Bounds on the charge gap of a C₁₂H₁₂ non-Kekulé diradical with one pentagon in the Hubbard model

The molecule is C₁₂H₁₂, with the SMILES [CH2]C(=C)C1=CC(=CC=C)C([CH2])=C1. Its 12 carbons, numbered in that order, have one π orbital each, and the 12 bonds are 1–2–3, 4–5–6–7–8–9, 10–11, 2–4, 4–12, 6–10 and 10–12. The Hamiltonian is H = −t Σ hᵢⱼ + U Σ nᵢ↑nᵢ↓, where hᵢⱼ = Σσ (c†ᵢσ cⱼσ + h.c.) hops along a bond. Here t = 1 and U = 3, so energies are in units of t.

E(N) is the lowest energy of this finite lattice model with N π electrons and any spin. We bound Δ = E(13) + E(11) − 2E(12), the model's ionization energy less its electron affinity.

Bounds are rounded outwards (lower ones down, upper ones up). Differences and percentages come from the printed numbers.

The Hückel levels are −2.3494, −1.7640, −1.4142, −0.8883, −0.6938, 0 (twice), 0.3963, 1.1446, 1.4142, 2.0615 and 2.0931, so 12 free electrons leave an open shell, with two in the two orbitals at 0.

energy | N = 11 | N = 12 | N = 13 | second difference
free electrons | −14.2194 | −14.2194 | −14.2194 | 0.0000
least interaction energy | 0 | 0 | 3 | 3
best determinant found (upper bounds) | −7.585 | −6.679 | −4.840 | 0.933
Lanczos vector (upper bounds) | −8.851 | −7.822 | −5.941 | 0.852

The Lanczos vectors have spins 1/2, 0 and 1/2. To prove Δ > 0, lower bounds on E(11) and E(13) must add up to more than 2×(−7.822) = −15.644. For each N we minimize ⟨H⟩ over moments for which ⟨A†B⟩ is a positive semidefinite matrix and ⟨A†(Σnᵢ − N)⟩ = 0, averaging over the symmetry (1↔3), and verify the dual solution in interval arithmetic. For N = 11 and 13 every multiplet has a member with total Sᶻ = ½, so that is fixed too. Rung 0 draws A and B from 1, cᵢσ, nᵢ, nᵢ↑nᵢ↓, cᵢ↑cᵢ↓ and the spins Sᵢ, and each later rung adds a family, all together with adjoints, spin-rotated images and i ↔ j.

rung | added | most moments | seconds | E(11) ≥ | E(12) ≥ | E(13) ≥ | Δ ≥ | Δ ≤
0 | – | 758 | 1.8 | −14.215 | −14.179 | −11.220 | −9.791 | 13.566
1 | nᵢ↓cᵢ↑ on the 12 atoms | 1092 | 2.8 | −9.900 | −8.895 | −6.985 | −1.241 | 2.998
2 | Sᶻᵢcⱼ↑ + S⁻ᵢcⱼ↓ on the 12 bonds | 2353 | 25 | −9.357 | −8.290 | −6.441 | −0.154 | 1.788
3 | nᵢcⱼ↑ on the 12 bonds | 4284 | 89 | −9.295 | −8.266 | −6.382 | −0.033 | 1.740

No rung decides the sign of Δ, which the trial states put at 0.852. The last brackets on the three energies are 0.444, 0.444 and 0.441 wide, which makes that on Δ 1.773 wide, or 208% of the trial states' |Δ|.

Rung 2 gives these bounds when it is told less about the sector.

rung 2 with | E(11) ≥ | E(12) ≥ | E(13) ≥ | Δ ≥ | Δ ≤
no condition on Sᶻ | −9.403 | −8.290 | −6.473 | −0.232 | 1.788
only ⟨Σnᵢ⟩ = N | −9.403 | −8.290 | −6.473 | −0.232 | 1.788

These are some of the last rung's uncertified moments, with the symmetry-averaged trial states' in brackets.

moment | N = 11 | N = 12 | N = 13
⟨n₁⟩ | 0.939 (0.985) | 0.999 (1.000) | 1.050 (1.021)
⟨n₂⟩ | 0.924 (0.983) | 0.997 (0.999) | 1.061 (1.020)
⟨n₄⟩ | 0.919 (0.915) | 1.011 (1.008) | 1.119 (1.138)
⟨n₅⟩ | 0.901 (0.850) | 1.014 (1.014) | 1.133 (1.194)
⟨n₆⟩ | 0.915 (0.915) | 1.007 (1.005) | 1.111 (1.120)
⟨n₇⟩ | 0.878 (0.842) | 0.987 (0.988) | 1.083 (1.072)
⟨n₈⟩ | 0.933 (0.941) | 0.995 (0.998) | 1.059 (1.038)
Σ⟨nᵢ↑nᵢ↓⟩ | 1.048 (1.204) | 1.352 (1.468) | 2.042 (2.182)

For other values of U rung 2 gives:

U | E(11) | E(12) | E(13) | Δ ≥ | trial Δ | Δ ≤
1 | [−12.129, −12.002] | [−11.785, −11.621] | [−11.169, −11.031] | −0.056 | 0.209 | 0.537
2 | [−10.548, −10.229] | [−9.831, −9.497] | [−8.620, −8.292] | −0.174 | 0.473 | 1.141
4 | [−8.452, −7.796] | [−7.085, −6.535] | [−4.534, −3.901] | 0.084 | 1.373 | 2.473
8 | [−6.389, −5.479] | [−4.278, −3.747] | [1.565, 2.418] | 2.670 | 4.433 | 5.495
16 | [−4.905, −3.962] | [−2.272, −1.952] | [11.082, 11.969] | 10.081 | 11.911 | 12.551